The transverse-field Ising model on a 7-site fragment of the face-centred cubic lattice, at Γ = 2

With Pauli matrices on 7 sites, H = C − Γ Σ Xᵢ and C = Σ J ZᵢZⱼ over 10 bonds:
J = 2 on 4–5
J = 1 on 1–2, 2–3
J = −1 on 3–4, 3–5, 4–6, 4–7, 5–6, 5–7, 6–7
Bound the lowest energy E₀.

Bounds are rounded outwards (lower ones down, upper ones up), and the values g(b) are rounded down before they are summed. Errors come from the printed bounds.

C is least, −7, in 2 configurations, such as {2} down, which frustrates 4–5. So −7 − 7×2 = −21 ≤ E₀ ≤ −14, the energy with every X = 1. Give each site half of its bonds' energy, of size at most ½Σ|J|. Xᵢ anticommutes with that, so E₀ ≥ −√(2² + 0.5²) − √(2² + 1²) − 3×√(2² + 1.5²) − 2×√(2² + 2.5²) ≥ −18.201. That ignores frustration. Sharing out only 0.95C, and bounding the rest by C's minimum, E₀ ≥ −0.05×7 − √(2² + 0.475²) − √(2² + 0.95²) − 3×√(2² + 1.425²) − 2×√(2² + 2.375²) ≥ −18.197.

No off-diagonal element is positive, so E₀ ≥ min Hψ/ψ over configurations, for any ψ > 0 (Barta). Take ψ = r^(C/2) with r = 0.815. If flipping site i raises C by 2bᵢ, then Hψ/ψ = Σ g(bᵢ) with g(b) = −b/2 − 2×0.815ᵇ, which is at least −3.22 at b = 5, −2.583 at 3, −2.329 at 2, −2.13 at 1, −2 at 0, −1.954 at −1, −2.012 at −2, −2.195 at −3, −3.063 at −5. The worst configuration at each value of C:
C | configurations | down spins of the worst | Hψ/ψ
−7 | 2 | {2} | 3g(3) + g(2) + 3g(1) ≥ −16.468
−5 | 12 | {2,4} | g(5) + g(2) + 4g(1) + g(−1) ≥ −16.023
−3 | 28 | {} | 2g(3) + 3g(1) + g(−1) + g(−2) ≥ −15.522
−1 | 32 | {2,3} | 2g(3) + g(1) + g(0) + 2g(−1) + g(−3) ≥ −15.399
1 | 20 | {1,3,4,5} | g(3) + g(2) + g(1) + 2g(−1) + 2g(−3) ≥ −15.34
3 | 12 | {1,3,6} | g(2) + 2g(1) + g(−1) + 3g(−3) ≥ −15.128
5 | 12 | {2,4,5} | g(2) + g(1) + 3g(−1) + 2g(−5) ≥ −16.447
7 | 8 | {1,4,5} | g(1) + g(0) + 2g(−1) + g(−3) + 2g(−5) ≥ −16.359
9 | 2 | {4,5} | 3g(−1) + g(−2) + g(−3) + 2g(−5) ≥ −16.195
So Barta's bound is E₀ ≥ −16.468.

The eigenvector certifies −15.33352 ≤ E₀ ≤ −15.33351. It has mean X ≈ 0.92, and weight ≈ 0.078 on the 2 minima of C. Optimized Barta and Rayleigh bounds, with sizes counted after symmetry, and errors from that upper end relative to the 1.33351 that it gains below −14:
  log ψ ∝ C (1 parameter): −16.462 (85%) and −15.304 (2.2%)
  a weight per bond (6 parameters): −15.715 (29%) and −15.319 (1.1%)
  + ZᵢZⱼ at distance 2 (9 parameters): −15.453 (9.0%) and −15.3323 (0.091%)
  + all ZᵢZⱼ (12 parameters): −15.412 (5.9%) and −15.33307 (0.033%)
  + any function of each bᵢ (16 parameters): −15.347 (1.0%) and −15.33348 (<0.01%)
Minimizing ⟨H⟩ subject only to ⟨O†O⟩ ≥ 0 needs no enumeration. It gives −15.420 (6.5%; 41 moments) with O spanned by 1 and single Paulis, −15.420 (6.5%; 74 moments) with bond ZZ too and −15.33365 (0.010%; 309 moments, 0.4 s) with all bond strings.

The two simple lower bounds at other fields, each retuned, with wC shared out among the sites and the rest bounded by C's minimum:
Γ | w | anticommutation ≥ | r | Barta ≥ | E₀ ≤
0.25 | 0.1 | −8.41 | 0.54 | −7.60 | −7.14
1 | 0.5 | −12.61 | 0.72 | −10.80 | −9.39
3 | 1 | −24.08 | 0.863 | −22.79 | −21.94
10 | 1 | −71.02 | 0.9526 | −70.59 | −70.31